Glauber dynamics of the Ising ferromagnet in a field on the stack of honeycomb layers

Every site of the stack of honeycomb layers (each site has 3 in-plane bonds and 2 interlayer bonds) has a spin + or −. A configuration's weight has a factor 10/9 per in-plane bond with equal spins, 5/2 per interlayer bond with equal spins and 2 per +. At rate 1 each site is redrawn given the rest. Bound the generator's least nonzero decay rate Δ, for all large periodic systems whose sides are multiples of 6 cells.

All bounds and ranges are rounded outwards (lower limits down, upper ones up). The percentage width comes from the printed bounds.

Dobrushin's bound. A one-site difference between two coupled copies heals at rate 1. It spreads to a neighbour no faster than its influence, the total variation by which it changes that neighbour's law. So Δ ≥ 1 − Σ influence. Throughout, outside neighbours are treated as independent, even if shared or adjacent, which only adds cases. A site's law, as one neighbour (the partner) changes, with one row for each value of its odds:
other neighbours | odds +:− without the partner | P(+) if the partner is +, − | influence (decimals rounded up)
in-plane bond (largest only):
in-plane ++, interlayer +− | 200:81 | 2000/2729, 20/29 | 0.0433
in-plane ++, interlayer −− | 32:81 | 320/1049, 16/61 | 0.0428
in-plane +−, interlayer ++ | 25:2 | 125/134, 45/49 | 95/6566
in-plane +−, interlayer +− | 2:1 | 20/29, 9/14 | 19/406
in-plane +−, interlayer −− | 8:25 | 16/61, 36/161 | 380/9821
in-plane −−, interlayer ++ | 81:8 | 45/49, 729/809 | 684/39641
in-plane −−, interlayer +− | 81:50 | 9/14, 729/1229 | 855/17206
in-plane −−, interlayer −− | 162:625 | 36/161, 729/3854 | 0.0345
interlayer bond:
in-plane +++, interlayer + | 5000:729 | 12500/13229, 2000/2729 | 0.2121
in-plane +++, interlayer − | 800:729 | 2000/2729, 320/1049 | 0.4279
in-plane ++−, interlayer + | 50:9 | 125/134, 20/29 | 945/3886
in-plane ++−, interlayer − | 8:9 | 20/29, 16/61 | 756/1769
in-plane +−−, interlayer + | 9:2 | 45/49, 9/14 | 27/98
in-plane +−−, interlayer − | 18:25 | 9/14, 36/161 | 135/322
in-plane −−−, interlayer + | 729:200 | 729/809, 729/1229 | 0.3080
in-plane −−−, interlayer − | 729:1250 | 729/1229, 729/3854 | 0.4041
With the largest influences rounded up, 1 − (3·0.0497 + 2·0.4279) is about −0.0049, so it fails.

Pairs. Minus the generator is a sum H of projectors hₓ = 1 − (conditional average over site x), which commute unless adjacent, so H² ≥ H + Σ{h,h′} over bonds. Also {h,h′} ≥ −c(h + h′), with c the two sites' maximal correlation given the rest. The largest distinct values:
bond | their odds without each other | joint weights | c²
in-plane | 81:50, 81:50 | [[6561,3645], [3645,2500]] | 0.00247
interlayer | 800:729, 800:729 | [[640000,233280], [233280,531441]] | 0.18303
So the largest c on each bond equals the largest influence, and this gains nothing on Dobrushin.

The coefficient of h may depend on the other sites, which h leaves alone. An exact check shows {h,h′} + ah + a′h′ ≥ 0 with these a, listed by the site's odds without its partner, for partner +, −:
interlayer bond: 5000:729 → 0.394, 0.113; 800:729 → 0.56, 0.315; 50:9 → 0.394, 0.144; 729:200 → 0.4, 0.212; 729:1250 → 0.52, 0.37; 8:9 → 0.542, 0.335; 9:2 → 0.392, 0.177; 18:25 → 0.529, 0.348
in-plane bond: 1250:81 → 0.013, 0.007; 200:81 → 0.051, 0.027; 32:81 → 0.065, 0.037; 81:8 → 0.024, 0.009; 81:50 → 0.062, 0.031; 162:625 → 0.057, 0.029; 25:2 → 0.016, 0.009; 2:1 → 0.057, 0.029; 8:25 → 0.06, 0.036
Over its bonds, a site's a add up, for example, to 0.113 + 0.56 + 3·0.051 = 0.826 amid in-plane +++, interlayer +−; 2·0.315 + 3·0.065 = 0.825 amid in-plane +++, interlayer −−; 0.144 + 0.542 + 0.027 + 2·0.057 = 0.827 amid in-plane ++−, interlayer +−; 2·0.335 + 0.037 + 2·0.06 = 0.827 amid in-plane ++−, interlayer −−; 0.177 + 0.529 + 0.062 + 2·0.029 = 0.826 amid in-plane +−−, interlayer +−; 2·0.348 + 0.057 + 2·0.036 = 0.825 amid in-plane +−−, interlayer −−; 0.212 + 0.52 + 3·0.031 = 0.825 amid in-plane −−−, interlayer +−. The largest possible sum is 0.827, so Δ ≥ 0.173.

Clusters. A semidefinite program shares the products in H² among the bonds and the connected sets of k sites, so that each set's Σb{h,h′} + Σah is ≥ 0 for every boundary. Then Δ ≥ 1 − Σa, summed over the sets that contain a site.
k | shapes | boundary cases | Δ ≥ (each a constant) | Δ ≥ (each a depends on the neighbours) | unknowns in the latter | seconds
2 | 2 | 81 | fails (≈ −0.0047) | 0.176 | 34 | 0.03
3 | 3 | 927 | 0.0787 | 0.256 | 163 | 1
Without the positive products of non-neighbours, k = 3 gives 0.191.

Upper bound. Δ ≤ ⟨H²⟩/⟨H⟩ for any test function. Take Σεₓuₓ, with u = 1, −1 on +, − and ε of one sign. With dₓ = hₓuₓ, the ratio is 1 + 2Σ_bonds Re(ε*ε′)⟨dd′⟩/Σ_sites |ε|²⟨d²⟩. Each average lies between its extremes over all boundary conditions of a surrounding patch:
patch | ⟨d²⟩ | ⟨dd′⟩ in-plane | ⟨dd′⟩ interlayer | Δ ≤
10 sites (0.02 s) | 0.302 to 0.678 | −0.0254 to −0.0051 | −0.236 to −0.075 | 0.757
14 sites (0.04 s) | 0.306 to 0.658 | −0.0241 to −0.0052 | −0.212 to −0.077 | 0.743
20 sites (0.5 s) | 0.328 to 0.546 | −0.0228 to −0.0053 | −0.196 to −0.078 | 0.686
Per cell, the last is 1 + (−6·0.0053 − 4·0.078)/(2·0.546). So 0.256 ≤ Δ ≤ 0.686, a width of 63% of the upper bound.